Sharing the field among bonds: the XYZ model in a field on a star with four arms

Each site has a spin ½ with Pauli matrices X, Y, Z, and a string is a product of these. Enclose the lowest eigenvalue E₀ of
  (a) H = 2X₁X₂ + Y₁Y₂ + 2Z₁Z₂ + 2X₁X₃ + Y₁Y₃ + 2Z₁Z₃ + 2X₁X₄ + Y₁Y₄ + 2Z₁Z₄ + 2X₁X₅ + Y₁Y₅ + 2Z₁Z₅ − 8Z₁ − 8Z₂ − 8Z₃ − 8Z₄ − 8Z₅
  (b) H = 2X₁X₂ + 2X₁X₃ + 2X₁X₄ + 2X₁X₅ − 3Z₁ − 4Z₂ − 4Z₃ − 4Z₄ − 4Z₅
  (c) H = −2X₁X₂ − 2Y₁Y₂ − 2X₁X₃ − 2Y₁Y₃ − 2X₁X₄ − 2Y₁Y₄ − 2X₁X₅ − 2Y₁Y₅ − 3Z₁ − 4Z₂ − 4Z₃ − 4Z₄ − 4Z₅

Bounds are rounded outwards (lower ones down, upper ones up). Percentages come from the rounded numbers as printed.

(a) Giving each term its own lowest eigenvalue, E₀ ≥ −60. On one bond, ZZ = q = ±1 is conserved, so YY = −qXX and the second Z is q times the first. That leaves two anticommuting strings, so xXX + yYY + zZZ with fields −b and −b′ has the lowest level qz − √((x − qy)² + (b + qb′)²), listed below for q = 1 and then −1. Each site's field may be divided among its bonds so as to raise the total. Split H into the left sides of
  2X₁X₂ + Y₁Y₂ + 2Z₁Z₂ − 2Z₁ − 8Z₂ ≥ min(2 − √(1² + 10²), −2 − √(3² + 6²)) = −2 − 3√5
  2X₁X₃ + Y₁Y₃ + 2Z₁Z₃ − 2Z₁ − 8Z₃ ≥ −2 − 3√5
  2X₁X₄ + Y₁Y₄ + 2Z₁Z₄ − 2Z₁ − 8Z₄ ≥ −2 − 3√5
  2X₁X₅ + Y₁Y₅ + 2Z₁Z₅ − 2Z₁ − 8Z₅ ≥ −2 − 3√5
So E₀ ≥ −8 − 12√5 ≥ −34.8329.

For an upper bound, start from the state with X₁X₂ = Z₁Z₂ = −1, Z₃ = Z₄ = Z₅ = 1. With c = cos θ and s = sin θ, U = exp(iθG/2) has U†PU = cP + i·sPG if P anticommutes with G. Apply U in turn for
  G = Y₁X₂, c₁ = 3/5, s₁ = 4/5
  G = X₁Y₃, c₂ = 12/13, s₂ = 5/13
  G = X₁Y₅, c₃ = 12/13, s₃ = 5/13
  G = X₁Y₄, c₄ = 24/25, s₄ = 7/25
Only products of the fixed strings have nonzero means in the starting state, so ⟨X₁X₂⟩ = −c₁ = −3/5, ⟨Y₁Y₂⟩ = −c₁c₂c₃c₄ = −10368/21125, ⟨Z₁Z₂⟩ = −c₂c₃c₄ = −3456/4225, ⟨X₁X₃⟩ = −s₂ = −5/13, ⟨Y₁Y₃⟩ = −s₁s₂c₃c₄ = −1152/4225, ⟨Z₁Z₃⟩ = −s₁c₃c₄ = −1152/1625, ⟨X₁X₄⟩ = −s₄ = −7/25, ⟨Y₁Y₄⟩ = −s₁c₂c₃s₄ = −4032/21125, ⟨Z₁Z₄⟩ = −s₁c₂c₃ = −576/845, ⟨X₁X₅⟩ = −s₃ = −5/13, ⟨Y₁Y₅⟩ = −s₁c₂s₃c₄ = −1152/4225, ⟨Z₁Z₅⟩ = −s₁c₂c₄ = −1152/1625, ⟨Z₁⟩ = −s₁c₂c₃c₄ = −13824/21125, ⟨Z₂⟩ = s₁ = 4/5, ⟨Z₃⟩ = c₂ = 12/13, ⟨Z₄⟩ = c₄ = 24/25, ⟨Z₅⟩ = c₃ = 12/13. This gives ⟨H⟩ = 2·(−3/5) − 10368/21125 + 2·(−3456/4225) + 2·(−5/13) − 1152/4225 + 2·(−1152/1625) + 2·(−7/25) − 4032/21125 + 2·(−576/845) + 2·(−5/13) − 1152/4225 + 2·(−1152/1625) − 8·(−13824/21125) − 8·(4/5) − 8·(12/13) − 8·(24/25) − 8·(12/13) ≤ −33.9745.

Hence −34.8329 ≤ E₀ ≤ −33.9745, a gap of 2.5% of the trial energy's depth below the spectrum's mean (at 0). Numerically (uncertified) E₀ ≈ −34.5068, so the upper bound has 62% of the slack.

(b) Term by term, E₀ ≥ −27. Split H into the left sides of
  2X₁X₂ − (1/2)Z₁ − 4Z₂ ≥ min(−√(2² + (9/2)²), −√(2² + (7/2)²)) = −√97/2
  2X₁X₃ − (1/2)Z₁ − 4Z₃ ≥ −√97/2
  2X₁X₄ − Z₁ − 4Z₄ ≥ min(−√(2² + 5²), −√(2² + 3²)) = −√29
  2X₁X₅ − Z₁ − 4Z₅ ≥ −√29
So E₀ ≥ −2√29 − √97 ≥ −20.6192.

For an upper bound, start from the state with Z₁ = Z₂ = Z₃ = Z₄ = Z₅ = 1. Apply U in turn for
  G = Y₁X₂, c₁ = 24/25, s₁ = 7/25
  G = X₁Y₅, c₂ = 24/25, s₂ = 7/25
  G = X₁Y₃, c₃ = 24/25, s₃ = 7/25
  G = X₁Y₄, c₄ = 24/25, s₄ = 7/25
Then ⟨X₁X₂⟩ = −s₁ = −7/25, ⟨X₁X₃⟩ = −s₃ = −7/25, ⟨X₁X₄⟩ = −s₄ = −7/25, ⟨X₁X₅⟩ = −s₂ = −7/25, ⟨Z₁⟩ = c₁c₂c₃c₄ = 331776/390625, ⟨Z₂⟩ = c₁ = 24/25, ⟨Z₃⟩ = c₃ = 24/25, ⟨Z₄⟩ = c₄ = 24/25, ⟨Z₅⟩ = c₂ = 24/25. This gives ⟨H⟩ = 2·(−7/25) + 2·(−7/25) + 2·(−7/25) + 2·(−7/25) − 3·(331776/390625) − 4·(24/25) − 4·(24/25) − 4·(24/25) − 4·(24/25) ≤ −20.1480.

Hence −20.6192 ≤ E₀ ≤ −20.1480, a gap of 2.3% of the trial energy's depth below the spectrum's mean (at 0). Numerically E₀ ≈ −20.1676, so the lower bound has 96% of the slack.

(c) Term by term, E₀ ≥ −35. Split H into the left sides of
  −2X₁X₂ − 2Y₁Y₂ − (1/2)Z₁ − 4Z₂ ≥ min(−√(0² + (9/2)²), −√(4² + (7/2)²)) = −√113/2
  −2X₁X₃ − 2Y₁Y₃ − (1/2)Z₁ − 4Z₃ ≥ −√113/2
  −2X₁X₄ − 2Y₁Y₄ − Z₁ − 4Z₄ ≥ min(−√(0² + 5²), −√(4² + 3²)) = −5
  −2X₁X₅ − 2Y₁Y₅ − Z₁ − 4Z₅ ≥ −5
So E₀ ≥ −10 − √113 ≥ −20.6302.

For an upper bound, take these blocks side by side (unnormalized, with Z = 1 on ↑):
  4|↑↑↑⟩ + |↑↑↓⟩ + |↑↓↑⟩ + 2|↓↑↑⟩ on sites 1, 3 and 4, with ⟨X₁⟩ = 8/11, ⟨Y₁⟩ = 0, ⟨Z₁⟩ = 7/11, ⟨Z₃⟩ = ⟨Z₄⟩ = 10/11, ⟨X₁X₃⟩ = ⟨X₁X₄⟩ = ⟨Y₁Y₃⟩ = ⟨Y₁Y₄⟩ = 2/11
  5|↑⟩ + |↓⟩ on site 2, with ⟨X₂⟩ = 5/13, ⟨Y₂⟩ = 0, ⟨Z₂⟩ = 12/13
  5|↑⟩ + |↓⟩ on site 5, with ⟨X₅⟩ = 5/13, ⟨Y₅⟩ = 0, ⟨Z₅⟩ = 12/13
A term's mean is the product of its parts' means in the blocks. This gives ⟨H⟩ = −2·(8/11)·(5/13) − 2·(2/11) − 2·(2/11) − 2·(2/11) − 2·(2/11) − 2·(8/11)·(5/13) − 3·(7/11) − 4·(12/13) − 4·(10/11) − 4·(10/11) − 4·(12/13) = −2737/143 ≤ −19.1398.

Hence −20.6302 ≤ E₀ ≤ −19.1398, a gap of 7.8% of the trial energy's depth below the spectrum's mean (at 0). Numerically E₀ ≈ −20.0623, so the upper bound has 62% of the slack.